A lower bound worked in full for singlet TeO, (4e, 4o)

The bond length is set to 1.85 Å. H is the Coulomb Hamiltonian of 4 electrons in the 4 natural orbitals of a ¹A₂ CASSCF/def2-SVP (core potential on Te) solution, with 14 inner orbitals (7 a₁, 1 a₂, 3 b₁, 3 b₂) kept full.

Orbitals (C2v labels; main atomic weights):
1 (a₁): σ; O 2p 64%, Te 5p 34%
2 (b₁), 3 (b₂): π*; Te 5p 71%, O 2p 28%
4 (a₁): σ*; Te 5p 51%, O 2p 28%

With E_pq = Σ_σ a†_pσ a_qσ, and leaving out the constant energy of the nuclei and inner orbitals, H = Σ h_pq E_pq + ½ Σ (pq|rs)(E_pq E_rs − δ_qr E_ps). The integrals below, rounded to whole millihartrees (mEh), define this finite model, whose lower bounds say nothing about the continuum. Those not related to them by permutation symmetry are zero.
h₁₁ = −1828, h₂₂ = −1381, h₃₃ = −1381, h₄₄ = −1275, h₁₄ = 208
(11|11) = 555, (22|22) = 353, (33|33) = 353, (44|44) = 546, (11|22) = 359, (11|33) = 359, (11|44) = 534, (22|33) = 320, (22|44) = 370, (33|44) = 370
(12|12) = 12, (13|13) = 12, (14|14) = 171, (23|23) = 16, (24|24) = 17, (34|34) = 17
(11|14) = −149, (12|24) = −1, (13|34) = −1, (14|22) = −29, (14|33) = −29, (14|44) = −134

Enclose its lowest singlet energy E by a trial state and a certificate short enough to check.

Energy bounds are rounded outwards (lower ones down, upper ones up), and floors on eigenvalues and the certificate's constant are rounded down. Gaps come from the printed energies.

The determinant Φ with occupations |2200⟩ has E₀ = 2h₁₁ + 2h₂₂ + (11|11) + (22|22) + 4(11|22) − 2(12|12) = −4098. These orthogonal functions have its spin:
E₄₁²Φ/2, with coupling to Φ (14|14) = 171, lies −2h₁₁ + 2h₄₄ − (11|11) + (44|44) − 4(11|22) + 4(22|44) + 2(12|12) − 2(24|24) = 1131 above it
E₃₂²Φ/2, with coupling to Φ (23|23) = 16, lies −2h₂₂ + 2h₃₃ − (22|22) + (33|33) − 4(11|22) + 4(11|33) + 2(12|12) − 2(13|13) = 0 above it
E₃₁²E₄₂²Φ/4, with coupling to Φ 0
On Φ and these, H − E₀ has the lower triangle [0; 171, 1131; 16, 0, 0; 0, 16, 171, 1131]. The coefficients 1, −0.15, −1, 0.15 give E ≤ −4098 − 84.425/2.045 ≤ −4139.28. Full CI, which is numerically exact, gives E ≤ −4140.289, so the correlation energy E₀ − E is 42.289 mEh.

On 4 electrons, H is a sum over pairs of K = (h + h′)/3 + v, where h and h′ act on the pair's two electrons and v is their repulsion. A singlet has on average 3 singlet and 3 triplet pairs. Each costs at least K's lowest eigenvalue for its spin (the D condition). The normalized pair 11 has 2×(−1828)/3 + 555 = −663.7, and 12 has (−1828 − 1381)/3 + 359 ± 12. Here are K's blocks, as rounded lower triangles, each with a floor on its eigenvalues that was proved by exact elimination.
Singlet 11, 14, 22, 33, 44: [−663.7; −112.7, −329.3; 12.0, −1.4, −567.7; 12.0, −1.4, 16.0, −567.7; 171.0, −91.5, 17.0, 17.0, −304.0] ≥ −745.4
Singlet 12, 24: [−698.7; 39.3, −498.3] ≥ −706.2
Singlet 13, 34: [−698.7; 39.3, −498.3] ≥ −706.2
Singlet 23: at least −584.7
Triplet 12, 24: [−722.7; −41.3, −532.3] ≥ −731.3
Triplet 13, 34: [−722.7; −41.3, −532.3] ≥ −731.3
Triplet 14: at least −671.4
Triplet 23: at least −616.7
So E ≥ −3×745.4 − 3×731.3 = −4430.1, a gap of 685% of the correlation energy.

Holes give the Q condition. The full shell has the Fock elements F₁₁ = −1828 + 555 + 2×359 − 12 + 2×359 − 12 + 2×534 − 171 = 1036, F₂₂ = −1381 + 353 + 2×359 − 12 + 2×320 − 16 + 2×370 − 17 = 1025, F₃₃ = −1381 + 353 + 2×359 − 12 + 2×320 − 16 + 2×370 − 17 = 1025, F₄₄ = −1275 + 546 + 2×534 − 171 + 2×370 − 17 + 2×370 − 17 = 1614 and F₁₄ = −189, and the energy tr(h + F) = −1165. Its 4 holes have −F for h and the same repulsion, and form 3 singlet and 3 triplet pairs.
Singlet 11, 14, 22, 33, 44: [−135.7; −121.6, −178.3; 12.0, −1.4, −330.3; 12.0, −1.4, 16.0, −330.3; 171.0, −100.4, 17.0, 17.0, −530.0] ≥ −601.9
Singlet 12, 24: [−316.0; 33.0, −492.7] ≥ −498.7
Singlet 13, 34: [−316.0; 33.0, −492.7] ≥ −498.7
Singlet 23: at least −347.4
Triplet 12, 24: [−340.0; −35.0, −526.7] ≥ −533.1
Triplet 13, 34: [−340.0; −35.0, −526.7] ≥ −533.1
Triplet 14: at least −520.4
Triplet 23: at least −379.4
So E ≥ −1165 − 3×601.9 − 3×533.1 = −4570.0, a gap of 1016%.

Subtracting squares first does better. Let γ_pq = ⟨E_pq⟩ and Γ_pq,rs = Σ_στ ⟨a†_pσ a†_qτ a_sτ a_rσ⟩ = Γ_qp,sr = Γ_rs,pq in a real state, so that ⟨H⟩ = Σ h_pq γ_pq + ½ Σ (pr|qs) Γ_pq,rs. ‖B‖² is ⟨B†B⟩ summed over any spin components, P†_pq = a†_p↑a†_q↓ + a†_q↑a†_p↓ (one term if p = q), and σ_pq = a†_p σ a_q with Pauli's matrices.
s₁ = ‖σ₁₄ − 0.15σ₄₁ + 0.01σ₂₂ + 0.01σ₃₃‖² = 0.0675γ₁₁ + 0.0003γ₂₂ + 0.0003γ₃₃ + 3γ₄₄ − 2.045Γ₁₄,₁₄ − 1.0225Γ₁₄,₄₁ − 0.0003Γ₂₂,₂₂ − 0.0002Γ₂₃,₂₃ − 0.0004Γ₂₃,₃₂ − 0.0003Γ₃₃,₃₃ + 0.9Γ₁₁,₄₄ − 0.034Γ₁₂,₂₄ − 0.017Γ₁₂,₄₂ − 0.034Γ₁₃,₃₄ − 0.017Γ₁₃,₄₃
s₂ = ‖P†₁₁ − 0.73P†₁₄ + 0.15P†₄₄‖² = 2.0883 − 1.5329γ₁₁ − 0.5554γ₄₄ + 1.679γ₁₄ + 0.5Γ₁₁,₁₁ + 0.5329Γ₁₄,₁₄ + 0.5329Γ₁₄,₄₁ + 0.01125Γ₄₄,₄₄ − 1.46Γ₁₁,₁₄ + 0.15Γ₁₁,₄₄ − 0.219Γ₁₄,₄₄
s₃ = ‖σ₁₁ + 0.03σ₂₂ + 0.03σ₃₃‖² = 3γ₁₁ + 0.0027γ₂₂ + 0.0027γ₃₃ − 3Γ₁₁,₁₁ − 0.06Γ₁₂,₁₂ − 0.12Γ₁₂,₂₁ − 0.06Γ₁₃,₁₃ − 0.12Γ₁₃,₃₁ − 0.0027Γ₂₂,₂₂ − 0.0018Γ₂₃,₂₃ − 0.0036Γ₂₃,₃₂ − 0.0027Γ₃₃,₃₃
s₄ = ‖P†₁₄ + 0.72P†₁₁ + 0.11P†₄₄‖² = 2.5305 − 1.5184γ₁₁ − 1.0121γ₄₄ − 1.66γ₁₄ + 0.2592Γ₁₁,₁₁ + Γ₁₄,₁₄ + Γ₁₄,₄₁ + 0.00605Γ₄₄,₄₄ + 1.44Γ₁₁,₁₄ + 0.0792Γ₁₁,₄₄ + 0.22Γ₁₄,₄₄
s₅ = ‖P†₁₁ + 0.15P†₄₄ + 0.09P†₂₂‖² = 1.0306 − γ₁₁ − 0.0081γ₂₂ − 0.0225γ₄₄ + 0.5Γ₁₁,₁₁ + 0.00405Γ₂₂,₂₂ + 0.01125Γ₄₄,₄₄ + 0.09Γ₁₁,₂₂ + 0.15Γ₁₁,₄₄ + 0.0135Γ₂₂,₄₄
s₆ = ‖P†₁₁ + 0.15P†₄₄ + 0.09P†₃₃‖² = 1.0306 − γ₁₁ − 0.0081γ₃₃ − 0.0225γ₄₄ + 0.5Γ₁₁,₁₁ + 0.00405Γ₃₃,₃₃ + 0.01125Γ₄₄,₄₄ + 0.09Γ₁₁,₃₃ + 0.15Γ₁₁,₄₄ + 0.0135Γ₃₃,₄₄

In ⟨H⟩ − 110s₁ − 147.6s₂ − 38.9s₃ − 2.3s₄ − 109s₅ − 109s₆, these coefficients change:
constant: −2.0883×147.6 − 2.5305×2.3 − 1.0306×109 − 1.0306×109 ≥ −538.73
γ₁₁: −1828 − 0.0675×110 + 1.5329×147.6 − 3×38.9 + 1.5184×2.3 + 109 + 109 ≈ −1504.38
γ₂₂: −1381 − 0.0003×110 − 0.0027×38.9 + 0.0081×109 ≈ −1380.26
γ₃₃: −1381 − 0.0003×110 − 0.0027×38.9 + 0.0081×109 ≈ −1380.26
γ₄₄: −1275 − 3×110 + 0.5554×147.6 + 1.0121×2.3 + 0.0225×109 + 0.0225×109 ≈ −1515.79
γ₁₄: 416 − 1.679×147.6 + 1.66×2.3 ≈ 172
Γ₁₁,₁₁: 277.5 − 0.5×147.6 + 3×38.9 − 0.2592×2.3 − 0.5×109 − 0.5×109 ≈ 210.8
Γ₁₂,₁₂: 359 + 0.06×38.9 ≈ 361.33
Γ₁₂,₂₁: 12 + 0.12×38.9 ≈ 16.67
Γ₁₃,₁₃: 359 + 0.06×38.9 ≈ 361.33
Γ₁₃,₃₁: 12 + 0.12×38.9 ≈ 16.67
Γ₁₄,₁₄: 534 + 2.045×110 − 0.5329×147.6 − 2.3 ≈ 677.99
Γ₁₄,₄₁: 171 + 1.0225×110 − 0.5329×147.6 − 2.3 ≈ 202.52
Γ₂₂,₂₂: 176.5 + 0.0003×110 + 0.0027×38.9 − 0.00405×109 ≈ 176.2
Γ₂₃,₂₃: 320 + 0.0002×110 + 0.0018×38.9 ≈ 320.09
Γ₂₃,₃₂: 16 + 0.0004×110 + 0.0036×38.9 ≈ 16.18
Γ₃₃,₃₃: 176.5 + 0.0003×110 + 0.0027×38.9 − 0.00405×109 ≈ 176.2
Γ₄₄,₄₄: 273 − 0.01125×147.6 − 0.00605×2.3 − 0.01125×109 − 0.01125×109 ≈ 268.87
Γ₁₁,₁₄: −298 + 1.46×147.6 − 1.44×2.3 ≈ −85.82
Γ₁₁,₂₂: 12 − 0.09×109 = 2.19
Γ₁₁,₃₃: 12 − 0.09×109 = 2.19
Γ₁₁,₄₄: 171 − 0.9×110 − 0.15×147.6 − 0.0792×2.3 − 0.15×109 − 0.15×109 ≈ 16.98
Γ₁₂,₂₄: −2 + 0.034×110 = 1.74
Γ₁₂,₄₂: −58 + 0.017×110 = −56.13
Γ₁₃,₃₄: −2 + 0.034×110 = 1.74
Γ₁₃,₄₃: −58 + 0.017×110 = −56.13
Γ₁₄,₄₄: −268 + 0.219×147.6 − 0.22×2.3 ≈ −236.18
Γ₂₂,₄₄: 17 − 0.0135×109 ≈ 15.53
Γ₃₃,₄₄: 17 − 0.0135×109 ≈ 15.53
Sharing each, unrounded, among its equal moments gives new integrals, and a new K.
Singlet 11, 14, 22, 33, 44: [−581.31; −20.14, −126.21; 2.19, −1.41, −567.78; 2.19, −1.41, 16.00, −567.78; 16.98, −126.47, 15.53, 15.53, −472.78] ≥ −583.91
Singlet 12, 24: [−583.54; 1.47, −578.35] ≥ −583.93
Singlet 13, 34: [−583.54; 1.47, −578.35] ≥ −583.93
Singlet 23: at least −583.90
Triplet 12, 24: [−616.88; 0.27, −612.35] ≥ −616.90
Triplet 13, 34: [−616.88; 0.27, −612.35] ≥ −616.90
Triplet 14: at least −531.25
Triplet 23: at least −616.27
So E ≥ −538.73 − 3×583.93 − 3×616.90 = −4141.22, a gap of 2.2%, and with the short trial state −4141.22 ≤ E ≤ −4139.28.

What each square buys, with the weights optimized afresh each time:
square | E ≥ with those up to it | E ≥ with all but it
s₁ | −4360 | −4165.5
s₂ | −4271.3 | −4261.6
s₃ | −4193.0 | −4271.3
s₄ | −4151.2 | −4141.2
s₅ | −4150.1 | −4150.1
s₆ | −4141.2 | −4150.1

A semidefinite program over all squares of aa, a†a† and a†a (DQG) certifies −4140.290 (exact but for rounding).